Sums of squares for a spin-½ chain with XYY, YYX, XZ and ZX terms

Each site n ∈ ℤ has a spin ½, with Pauli matrices Xₙ, Yₙ, Zₙ, and

H = Σₙ [−XₙYₙ₊₁Yₙ₊₂ − YₙYₙ₊₁Xₙ₊₂ − XₙZₙ₊₁ − ZₙXₙ₊₁].

Bound the ground-state energy per site, e, by writing H as a constant plus squares.

Bounds are rounded outwards (lower ones down, upper ones up), but values after ≈ are rounded to the nearest. Gaps come from the printed numbers.

Term by term, e ≥ −4. Anticommuting terms do better, with a term shared among its translates where that helps: (−0.5X₁Y₂Y₃ − X₁Z₂ − 0.5X₂Y₃Y₄)² = 1.5 and (−0.5Y₁Y₂X₃ − 0.5Y₂Y₃X₄ − Z₃X₄)² = 1.5, so e ≥ −√1.5 − √1.5 ≥ −2.450.

A square A†A has a nonnegative mean, and a Pauli string's lies in [−1, 1]. Write ≃ for equality once summed over translates.
A = 7 − 4X₁Z₂ − 2X₂Z₃ − 2X₁Y₂Y₃ − 4X₂Y₃Y₄ has A†A = 89 − 56X₁Z₂ − 28X₂Z₃ − 28X₁Y₂Y₃ + 8X₁Z₂X₃ − 56X₂Y₃Y₄ ≃ 89 − 84X₁Z₂ − 84X₁Y₂Y₃ + 8X₁Z₂X₃.
B = 7 − 4Z₂X₃ − 2Z₃X₄ − 4Y₁Y₂X₃ − 2Y₃Y₄X₅ has B†B = 89 − 56Z₂X₃ − 28Z₃X₄ − 56Y₁Y₂X₃ + 8X₃Z₄X₅ − 28Y₃Y₄X₅ ≃ 89 − 84Z₁X₂ + 8X₁Z₂X₃ − 84Y₁Y₂X₃.
The summand of H is then ≃ (1/84) A†A + (1/84) B†B − 89/42 − (4/21) X₁Z₂X₃, so e ≥ −89/42 − 4/21 = −97/42 ≈ −2.3095.

A better choice:
C = Y₁ + iX₂ + 2iX₁X₂ − 4Y₂X₃ − 2iY₂Y₃X₄ has C†C = 26 + 4X₁ + 4Z₁X₂ − 8Z₂X₃ − 16Z₃X₄ − 16X₁Z₂X₃ − 8Y₁Y₂X₃ ≃ 26 + 4X₁ − 20Z₁X₂ − 16X₁Z₂X₃ − 8Y₁Y₂X₃.
D = 9 − 3X₂Z₃ − 5X₃Z₄ − 3X₁Y₂Y₃ − 5X₃Y₄Y₅ has D†D = 149 − 54X₂Z₃ − 90X₃Z₄ − 54X₁Y₂Y₃ + 18X₁Z₂X₃ − 90X₃Y₄Y₅ ≃ 149 − 144X₁Z₂ − 144X₁Y₂Y₃ + 18X₁Z₂X₃.
E = 2 + 6iY₁ − 3X₂ − 10iY₂X₃ − 5Z₃X₄ + 4Y₂Y₃X₄ has E†E = 190 − 12X₂ − 60Z₂X₃ − 100Z₃X₄ − 120Y₁Y₂X₃ + 30X₂Z₃X₄ − 84Y₂Y₃X₄ ≃ 190 − 12X₁ − 160Z₁X₂ + 30X₁Z₂X₃ − 204Y₁Y₂X₃.
The summand of H is then ≃ 0.0157 C†C + 0.0069 D†D + 0.00429 E†E − 2.2514 − 0.01132 X₁ − 0.0064 X₁Z₂ + 0.0004 Z₁X₂ − 0.0064 X₁Y₂Y₃ − 0.0017 X₁Z₂X₃ + 0.00076 Y₁Y₂X₃, so e ≥ −2.27838, after subtracting the sizes of the leftover strings.

Matrix-product states of bond dimension χ give e ≤ −2.004 (χ = 2), −2.030 (χ = 4) and −2.031 (χ = 8 to 32). From its unrounded means, the best has ⟨C†C⟩ = 2.1, ⟨D†D⟩ = 15 and ⟨E†E⟩ = 22.5. With their weights these contribute 0.033 + 0.104 + 0.097 = 0.234 to its excess of about 0.247 over −2.27838, and the leftover strings the rest. The best product state found has −1.076, which puts the correlation energy at about 0.955. Gaps to −2.031 below are fractions of that.

A semidefinite program finds the best squares built from all strings, of limited length, in a window of sites, with leftover terms of H bounded by their size:

most factors | most sites spanned | window | strings | e ≥ | gap | time
1 | 1 | 4 | 13 | −4 | 206% | 0.01 s
1 | 1 | 12 | 37 | −4 | 206% | 0.02 s
2 | 2 | 4 | 40 | −2.197 | 17% | 0.02 s
2 | 2 | 10 | 112 | −2.148 | 12% | 0.3 s
2 | 3 | 6 | 100 | −2.071 | 4.2% | 0.2 s
3 | 3 | 4 | 112 | −2.106 | 7.9% | 0.1 s
3 | 3 | 6 | 208 | −2.051 | 2.1% | 2 s
2 | 3 | 10 | 184 | −2.057 | 2.7% | 2 s

So −2.051 ≤ e ≤ −2.031. The lower bound comes from the row (3, 3, 6), by a separate certificate that is not printed. The row (2, 3, 6) falls from −2.071 to −2.090 when the squares may not use Yₙ anywhere, −2.085 without Xₙ, −2.084 without XₙYₙ₊₁, −2.084 without YₙXₙ₊₁, −2.084 without XₙXₙ₊₂, −2.077 without YₙZₙ₊₁, −2.077 without ZₙYₙ₊₁ and −2.076 without ZₙXₙ₊₁. Other strings, which it uses no more than these, were not tested.

uncertified mean | best row's optimum | trial state
XₙYₙ₊₁Yₙ₊₂ | 0.475 | 0.447
YₙYₙ₊₁Xₙ₊₂ | 0.475 | 0.447
XₙZₙ₊₁ | 0.551 | 0.569
ZₙXₙ₊₁ | 0.551 | 0.569
Xₙ | 0.447 | 0.480
XₙZₙ₊₁Xₙ₊₂ | 0.673 | 0.681